A lower bound worked in full for carbamic acid (CH₃NO₂), (4e, 3o)

The model geometry is planar Cs, with these bond lengths in Å: C–N 1.35; C–O1 1.35; C–O2 1.20; N–H1 1.00; N–H2 1.00; O1–H3 0.97. Angles: O1–C–N 111°, O2–C–N 126°, H1–N–C 119°, H2–N–C 120°, H3–O1–C 109°. Dihedrals: O1–C–N–H1 180°, H3–O1–C–N 180°. H is the Coulomb Hamiltonian of 4 electrons in the 3 natural orbitals of a ¹A′ CASSCF/cc-pVDZ solution, with 14 inner orbitals (13 a′, 1 a″) kept full.

Orbitals (Cs labels; main atomic weights):
1 (a″): π(C–N, C–O1); N 2p 67%, C 2p 18%
2 (a″): π(C–O2); O2 2p 75%, C 2p 20%
3 (a″): π*(C–N, C–O2); C 2p 55%, O2 2p 23%, non-valence 11%

With E_pq = Σ_σ a†_pσ a_qσ, and leaving out the constant energy of the nuclei and inner orbitals, H = Σ h_pq E_pq + ½ Σ (pq|rs)(E_pq E_rs − δ_qr E_ps). The integrals below, rounded to whole millihartrees (mEh), define this finite model, whose lower bounds say nothing about the continuum. Those not related to them by permutation symmetry are zero.
h₁₁ = −1582, h₂₂ = −1653, h₃₃ = −1136, h₁₂ = −99, h₁₃ = −64, h₂₃ = 75
(11|11) = 493, (22|22) = 621, (33|33) = 564, (11|22) = 278, (11|33) = 336, (22|33) = 558
(12|12) = 16, (13|13) = 41, (23|23) = 165
(11|12) = −20, (11|13) = −31, (11|23) = 56, (12|13) = 25, (12|22) = 34, (12|23) = 5, (12|33) = 36, (13|22) = 51, (13|23) = 8, (13|33) = 57, (22|23) = −152, (23|33) = −86

Enclose its lowest singlet energy E by a trial state and a certificate short enough to check.

Energy bounds are rounded outwards (lower ones down, upper ones up), and floors on eigenvalues are rounded down. Gaps come from the printed energies.

The determinant Φ with occupations |220⟩ has E₀ = 2h₁₁ + 2h₂₂ + (11|11) + (22|22) + 4(11|22) − 2(12|12) = −4276. These orthogonal functions have its spin:
E₃₂²Φ/2, with coupling to Φ (23|23) = 165, lies −2h₂₂ + 2h₃₃ − (22|22) + (33|33) − 4(11|22) + 4(11|33) + 2(12|12) − 2(13|13) = 1159 above it
E₃₁²Φ/2, with coupling to Φ (13|13) = 41, lies −2h₁₁ + 2h₃₃ − (11|11) + (33|33) − 4(11|22) + 4(22|33) + 2(12|12) − 2(23|23) = 1785 above it
On Φ and these, H − E₀ has the lower triangle [0; 165, 1159; 41, 16, 1785]. The coefficients 1, −0.14, −0.02 give E ≤ −4276 − 24.32/1.02 ≤ −4299.84. Full CI, which is numerically exact, gives E ≤ −4299.849, so the correlation energy E₀ − E is 23.849 mEh.

On 4 electrons, H is a sum over pairs of K = (h + h′)/3 + v, where h and h′ act on the pair's two electrons and v is their repulsion. A singlet has on average 3 singlet and 3 triplet pairs. Each costs at least K's lowest eigenvalue for its spin (the D condition). The normalized pair 11 has 2×(−1582)/3 + 493 = −561.7, and 12 has (−1582 − 1653)/3 + 278 ± 16. Here are K's blocks, as rounded lower triangles, each with a floor on its eigenvalues that was proved by exact elimination.
Singlet 11, 12, 13, 22, 23, 33: [−561.7; −75.0, −784.3; −74.0, 106.0, −529.0; 16.0, 1.4, 7.1, −481.0; 35.4, 34.7, 11.0, −179.6, −206.7; 41.0, 11.3, 50.4, 165.0, −86.3, −193.3] ≥ −833.8
Triplet 12, 13, 23: [−816.3; 56.0, −611.0; −24.7, −5.0, −536.7] ≥ −832.4
So E ≥ −3×833.8 − 3×832.4 = −4998.6, a gap of 2930% of the correlation energy.

Holes give the Q condition. The full shell has the Fock elements F₁₁ = −1582 + 493 + 2×278 − 16 + 2×336 − 41 = 82, F₂₂ = −1653 + 621 + 2×278 − 16 + 2×558 − 165 = 459, F₃₃ = −1136 + 564 + 2×336 − 41 + 2×558 − 165 = 1010, F₁₂ = −21, F₁₃ = 59 and F₂₃ = −76, and the energy tr(h + F) = −2820. Its 2 holes have −F for h and the same repulsion, and form one singlet pair.
Singlet 11, 12, 13, 22, 23, 33: [329.00; 1.41, −247.00; −127.28, 157.00, −715.00; 16.00, 77.78, 7.07, −297.00; 35.36, −3.00, 65.00, −107.48, −746.00; 41.00, 11.31, −2.83, 165.00, −14.14, −1456.00] ≥ −1479.85
So E ≥ −2820 − 1479.85 = −4299.85, which is exact but for rounding, since any state of one pair is allowed.